A lower bound worked in full for dihydroxyacetylene (HOCCOH) with its H2–O2–O1–H1 dihedral at 180°, (4e, 4o)

The model geometry is C2, with these bond lengths in Å: C1–O1, C2–O2 1.31; C1–C2 1.19; O1–H1, O2–H2 0.97. Angles: O1–C1–C2 180°, C1–C2–O2 180°, H1–O1–C1 111°. Dihedral: H1–O1–O2–H2 105°. From there the two halves turn rigidly about O1–O2, until the dihedral H2–O2–O1–H1 is 180°. H is the Coulomb Hamiltonian of 4 electrons in the 4 natural orbitals of a ¹A CASSCF/cc-pVDZ solution, with 13 inner orbitals (7 a, 6 b) kept full.

Orbitals (C2 labels; main atomic weights):
1 (a): π(C1–C2); C 2p 95%
2 (b): in-plane π(C1–C2); C 2p 97%
3 (a): in-plane π*(C1–C2); C 2p 94%
4 (b): π*(C1–C2); C 2p 92%

With E_pq = Σ_σ a†_pσ a_qσ, and leaving out the constant energy of the nuclei and inner orbitals, H = Σ h_pq E_pq + ½ Σ (pq|rs)(E_pq E_rs − δ_qr E_ps). The integrals below, rounded to whole millihartrees (mEh), define this finite model, whose lower bounds say nothing about the continuum. Those not related to them by permutation symmetry are zero.
h₁₁ = −1765, h₂₂ = −1786, h₃₃ = −1393, h₄₄ = −1358
(11|11) = 496, (22|22) = 496, (33|33) = 545, (44|44) = 545, (11|22) = 455, (11|33) = 467, (11|44) = 504, (22|33) = 504, (22|44) = 468, (33|44) = 502
(12|12) = 21, (13|13) = 14, (14|14) = 140, (23|23) = 142, (24|24) = 14, (34|34) = 21
(12|34) = 18, (13|24) = 14, (14|23) = 113

Enclose its lowest singlet energy E by a trial state and a certificate short enough to check.

Energy bounds are rounded outwards (lower ones down, upper ones up), and floors on eigenvalues and the certificate's constant are rounded down. Gaps come from the printed energies.

The determinant Φ with occupations |2200⟩ has E₀ = 2h₁₁ + 2h₂₂ + (11|11) + (22|22) + 4(11|22) − 2(12|12) = −4332. These orthogonal functions have its spin:
E₃₂E₄₁Φ, with squared norm 4 and coupling to Φ −2(13|24) + 4(14|23) = 424
E₃₂²Φ/2, with coupling to Φ (23|23) = 142, lies −2h₂₂ + 2h₃₃ − (22|22) + (33|33) − 4(11|22) + 4(11|33) + 2(12|12) − 2(13|13) = 897 above it
E₄₁²Φ/2, with coupling to Φ (14|14) = 140
E₃₁²E₄₂²Φ/4, with coupling to Φ 0
On Φ and these, H − E₀ has the lower triangle [0; 424, 4708; 142, 416, 897; 140, 416, 0, 929; 0, 424, 140, 142, 1886]. The coefficients 1, −0.07, −0.12, −0.12, 0.03 give E ≤ −4332 − 65.8126/1.0493 ≤ −4394.72. Full CI, which is numerically exact, gives E ≤ −4396.418, so the correlation energy E₀ − E is 64.418 mEh.

On 4 electrons, H is a sum over pairs of K = (h + h′)/3 + v, where h and h′ act on the pair's two electrons and v is their repulsion. A singlet has on average 3 singlet and 3 triplet pairs. Each costs at least K's lowest eigenvalue for its spin (the D condition). The normalized pair 11 has 2×(−1765)/3 + 496 = −680.7, and 12 has (−1765 − 1786)/3 + 455 ± 21. Here are K's blocks, as rounded lower triangles, each with a floor on its eigenvalues that was proved by exact elimination.
Singlet 11, 22, 33, 44: [−680.7; 21.0, −694.7; 14.0, 142.0, −383.7; 140.0, 14.0, 21.0, −360.3] ≥ −756.1
Singlet 12, 34: [−707.7; 127.0, −394.0] ≥ −752.7
Singlet 13, 24: [−571.7; 131.0, −566.0] ≥ −699.9
Singlet 14, 23: [−397.0; 32.0, −413.7] ≥ −438.5
Triplet 12, 34: [−749.7; −99.0, −436.0] ≥ −778.4
Triplet 13, 24: [−599.7; −95.0, −594.0] ≥ −691.9
Triplet 14, 23: [−677.0; 4.0, −697.7] ≥ −698.5
So E ≥ −3×756.1 − 3×778.4 = −4603.5, a gap of 321% of the correlation energy.

Holes give the Q condition. The full shell has the Fock elements F₁₁ = −1765 + 496 + 2×455 − 21 + 2×467 − 14 + 2×504 − 140 = 1408, F₂₂ = −1786 + 496 + 2×455 − 21 + 2×504 − 142 + 2×468 − 14 = 1387, F₃₃ = −1393 + 545 + 2×467 − 14 + 2×504 − 142 + 2×502 − 21 = 1921 and F₄₄ = −1358 + 545 + 2×504 − 140 + 2×468 − 14 + 2×502 − 21 = 1960, and the energy tr(h + F) = 374. Its 4 holes have −F for h and the same repulsion, and form 3 singlet and 3 triplet pairs.
Singlet 11, 22, 33, 44: [−442.7; 21.0, −428.7; 14.0, 142.0, −735.7; 140.0, 14.0, 21.0, −761.7] ≥ −819.6
Singlet 12, 34: [−455.7; 127.0, −770.7] ≥ −815.6
Singlet 13, 24: [−628.7; 131.0, −633.7] ≥ −762.3
Singlet 14, 23: [−478.7; 32.0, −456.7] ≥ −501.6
Triplet 12, 34: [−497.7; −99.0, −812.7] ≥ −841.3
Triplet 13, 24: [−656.7; −95.0, −661.7] ≥ −754.3
Triplet 14, 23: [−758.7; 4.0, −740.7] ≥ −759.6
So E ≥ 374 − 3×819.6 − 3×841.3 = −4608.7, a gap of 330%.

Subtracting squares first does better. Let γ_pq = ⟨E_pq⟩ and Γ_pq,rs = Σ_στ ⟨a†_pσ a†_qτ a_sτ a_rσ⟩ = Γ_qp,sr = Γ_rs,pq in a real state, so that ⟨H⟩ = Σ h_pq γ_pq + ½ Σ (pr|qs) Γ_pq,rs. ‖B‖² is ⟨B†B⟩ summed over any spin components, P†_pq = a†_p↑a†_q↓ + a†_q↑a†_p↓ (one term if p = q), and σ_pq = a†_p σ a_q with Pauli's matrices.
s₁ = ‖E₁₄ + 0.97E₂₃ + 0.26E₃₂ + 0.26E₄₁‖² = 0.0676γ₁₁ + 0.0676γ₂₂ + 0.9409γ₃₃ + γ₄₄ + 1.0676Γ₁₄,₄₁ + 1.0085Γ₂₃,₃₂ + 0.52Γ₁₁,₄₄ + 1.0244Γ₁₂,₄₃ + 2.0752Γ₁₃,₄₂ + 0.5044Γ₂₂,₃₃
s₂ = ‖P†₁₁ + 0.87P†₂₂ + 0.14P†₄₄ + 0.13P†₃₃‖² = 1.7934 − γ₁₁ − 0.7569γ₂₂ − 0.0169γ₃₃ − 0.0196γ₄₄ + 0.5Γ₁₁,₁₁ + 0.37845Γ₂₂,₂₂ + 0.00845Γ₃₃,₃₃ + 0.0098Γ₄₄,₄₄ + 0.87Γ₁₁,₂₂ + 0.13Γ₁₁,₃₃ + 0.14Γ₁₁,₄₄ + 0.1131Γ₂₂,₃₃ + 0.1218Γ₂₂,₄₄ + 0.0182Γ₃₃,₄₄
s₃ = ‖E₂₁ + 0.9E₃₄ − 0.59E₁₂ − 0.5E₄₃‖² = γ₁₁ + 0.3481γ₂₂ + 0.25γ₃₃ + 0.81γ₄₄ + 1.3481Γ₁₂,₂₁ + 1.06Γ₃₄,₄₃ − 1.18Γ₁₁,₂₂ + 2.39Γ₁₃,₂₄ − 2.062Γ₁₄,₂₃ − 0.9Γ₃₃,₄₄
s₄ = ‖E₂₃ − 0.98E₁₄ + 0.03E₄₁ − 0.02E₃₂‖² = 0.0009γ₁₁ + 0.0004γ₂₂ + γ₃₃ + 0.9604γ₄₄ + 0.9613Γ₁₄,₄₁ + 1.0004Γ₂₃,₃₂ − 0.0588Γ₁₁,₄₄ + 0.0992Γ₁₂,₄₃ − 1.9612Γ₁₃,₄₂ − 0.04Γ₂₂,₃₃
s₅ = ‖P†₂₂ − 0.87P†₁₁ + 0.12P†₃₃ − 0.09P†₄₄‖² = 1.7794 − 0.7569γ₁₁ − γ₂₂ − 0.0144γ₃₃ − 0.0081γ₄₄ + 0.37845Γ₁₁,₁₁ + 0.5Γ₂₂,₂₂ + 0.0072Γ₃₃,₃₃ + 0.00405Γ₄₄,₄₄ − 0.87Γ₁₁,₂₂ − 0.1044Γ₁₁,₃₃ + 0.0783Γ₁₁,₄₄ + 0.12Γ₂₂,₃₃ − 0.09Γ₂₂,₄₄ − 0.0108Γ₃₃,₄₄
s₆ = ‖E₁₃ + E₂₄‖² = γ₃₃ + γ₄₄ + Γ₁₃,₃₁ + Γ₂₄,₄₂ + 2Γ₁₄,₃₂
s₇ = ‖σ₂₃ + 0.96σ₁₄ − 0.16σ₃₂ − 0.15σ₄₁‖² = 0.0675γ₁₁ + 0.0768γ₂₂ + 3γ₃₃ + 2.7648γ₄₄ − 1.8882Γ₁₄,₁₄ − 0.9441Γ₁₄,₄₁ − 2.0512Γ₂₃,₂₃ − 1.0256Γ₂₃,₃₂ + 0.864Γ₁₁,₄₄ + 1.2144Γ₁₂,₃₄ + 0.6072Γ₁₂,₄₃ − 3.936Γ₁₃,₂₄ − 1.968Γ₁₃,₄₂ + 0.96Γ₂₂,₃₃
s₈ = ‖E₁₂ + 0.87E₄₃ + 0.56E₂₁ + 0.52E₃₄‖² = 0.3136γ₁₁ + γ₂₂ + 0.7569γ₃₃ + 0.2704γ₄₄ + 1.3136Γ₁₂,₂₁ + 1.0273Γ₃₄,₄₃ + 1.12Γ₁₁,₂₂ + 2.3224Γ₁₃,₂₄ + 2.0144Γ₁₄,₂₃ + 0.9048Γ₃₃,₄₄

In ⟨H⟩ − 197.6s₁ − 75s₂ − 36s₃ − 73.9s₄ − 19s₅ − 57.6s₆ − 19.8s₇ − 12s₈, these coefficients change:
constant: −1.7934×75 − 1.7794×19 ≥ −168.32
γ₁₁: −1765 − 0.0676×197.6 + 75 − 36 − 0.0009×73.9 + 0.7569×19 − 0.0675×19.8 − 0.3136×12 ≈ −1730.14
γ₂₂: −1786 − 0.0676×197.6 + 0.7569×75 − 0.3481×36 − 0.0004×73.9 + 19 − 0.0768×19.8 − 12 ≈ −1749.67
γ₃₃: −1393 − 0.9409×197.6 + 0.0169×75 − 0.25×36 − 73.9 + 0.0144×19 − 57.6 − 3×19.8 − 0.7569×12 ≈ −1786.36
γ₄₄: −1358 − 197.6 + 0.0196×75 − 0.81×36 − 0.9604×73.9 + 0.0081×19 − 57.6 − 2.7648×19.8 − 0.2704×12 ≈ −1769.7
Γ₁₁,₁₁: 248 − 0.5×75 − 0.37845×19 ≈ 203.31
Γ₁₂,₂₁: 21 − 1.3481×36 − 1.3136×12 ≈ −43.29
Γ₁₃,₃₁: 14 − 57.6 = −43.6
Γ₁₄,₁₄: 504 + 1.8882×19.8 ≈ 541.39
Γ₁₄,₄₁: 140 − 1.0676×197.6 − 0.9613×73.9 + 0.9441×19.8 ≈ −123.3
Γ₂₂,₂₂: 248 − 0.37845×75 − 0.5×19 ≈ 210.12
Γ₂₃,₂₃: 504 + 2.0512×19.8 ≈ 544.61
Γ₂₃,₃₂: 142 − 1.0085×197.6 − 1.0004×73.9 + 1.0256×19.8 ≈ −110.9
Γ₂₄,₄₂: 14 − 57.6 = −43.6
Γ₃₃,₃₃: 272.5 − 0.00845×75 − 0.0072×19 ≈ 271.73
Γ₃₄,₄₃: 21 − 1.06×36 − 1.0273×12 ≈ −29.49
Γ₄₄,₄₄: 272.5 − 0.0098×75 − 0.00405×19 ≈ 271.69
Γ₁₁,₂₂: 21 − 0.87×75 + 1.18×36 + 0.87×19 − 1.12×12 = 1.32
Γ₁₁,₃₃: 14 − 0.13×75 + 0.1044×19 ≈ 6.23
Γ₁₁,₄₄: 140 − 0.52×197.6 − 0.14×75 + 0.0588×73.9 − 0.0783×19 − 0.864×19.8 ≈ 12.5
Γ₁₂,₃₄: 28 − 1.2144×19.8 ≈ 3.95
Γ₁₂,₄₃: 226 − 1.0244×197.6 − 0.0992×73.9 − 0.6072×19.8 ≈ 4.23
Γ₁₃,₂₄: 36 − 2.39×36 + 3.936×19.8 − 2.3224×12 ≈ 0.02
Γ₁₃,₄₂: 226 − 2.0752×197.6 + 1.9612×73.9 + 1.968×19.8 ≈ −0.16
Γ₁₄,₂₃: 36 + 2.062×36 − 2.0144×12 ≈ 86.06
Γ₁₄,₃₂: 28 − 2×57.6 = −87.2
Γ₂₂,₃₃: 142 − 0.5044×197.6 − 0.1131×75 + 0.04×73.9 − 0.12×19 − 0.96×19.8 ≈ 15.52
Γ₂₂,₄₄: 14 − 0.1218×75 + 0.09×19 ≈ 6.58
Γ₃₃,₄₄: 21 − 0.0182×75 + 0.9×36 + 0.0108×19 − 0.9048×12 ≈ 41.38
Sharing each, unrounded, among its equal moments gives new integrals, and a new K.
Singlet 11, 22, 33, 44: [−746.81; 1.32, −746.22; 6.23, 15.52, −647.45; 12.50, 6.58, 41.38, −636.42] ≥ −748.81
Singlet 12, 34: [−748.23; 4.09, −712.84] ≥ −748.70
Singlet 13, 24: [−748.77; −0.07, −748.72] ≥ −748.82
Singlet 14, 23: [−748.53; −0.57, −744.97] ≥ −748.63
Triplet 12, 34: [−661.64; −0.14, −653.87] ≥ −661.65
Triplet 13, 24: [−661.57; 0.09, −661.52] ≥ −661.65
Triplet 14, 23: [−501.92; 86.63, −523.16] ≥ −599.83
So E ≥ −168.32 − 3×748.82 − 3×661.65 = −4399.73, a gap of 5.1%, and with the short trial state −4399.73 ≤ E ≤ −4394.72.

What each square buys, with the weights optimized afresh each time:
square | E ≥ with those up to it | E ≥ with all but it
s₁ | −4446.1 | −4572.8
s₂ | −4429.8 | −4436.4
s₃ | −4411.0 | −4419.2
s₄ | −4408.3 | −4406.0
s₅ | −4406.3 | −4401.4
s₆ | −4404.9 | −4405.6
s₇ | −4400.1 | −4404.4
s₈ | −4398.8 | −4400.1

A semidefinite program over all squares of aa, a†a† and a†a (DQG) certifies −4398.165 (a gap of 2.7%, in 0.02 s). Adding T1 and T2′, the sums of two squares of cubic operators whose three-electron terms cancel, gives −4396.903 (a gap of 0.75%, in 0.05 s).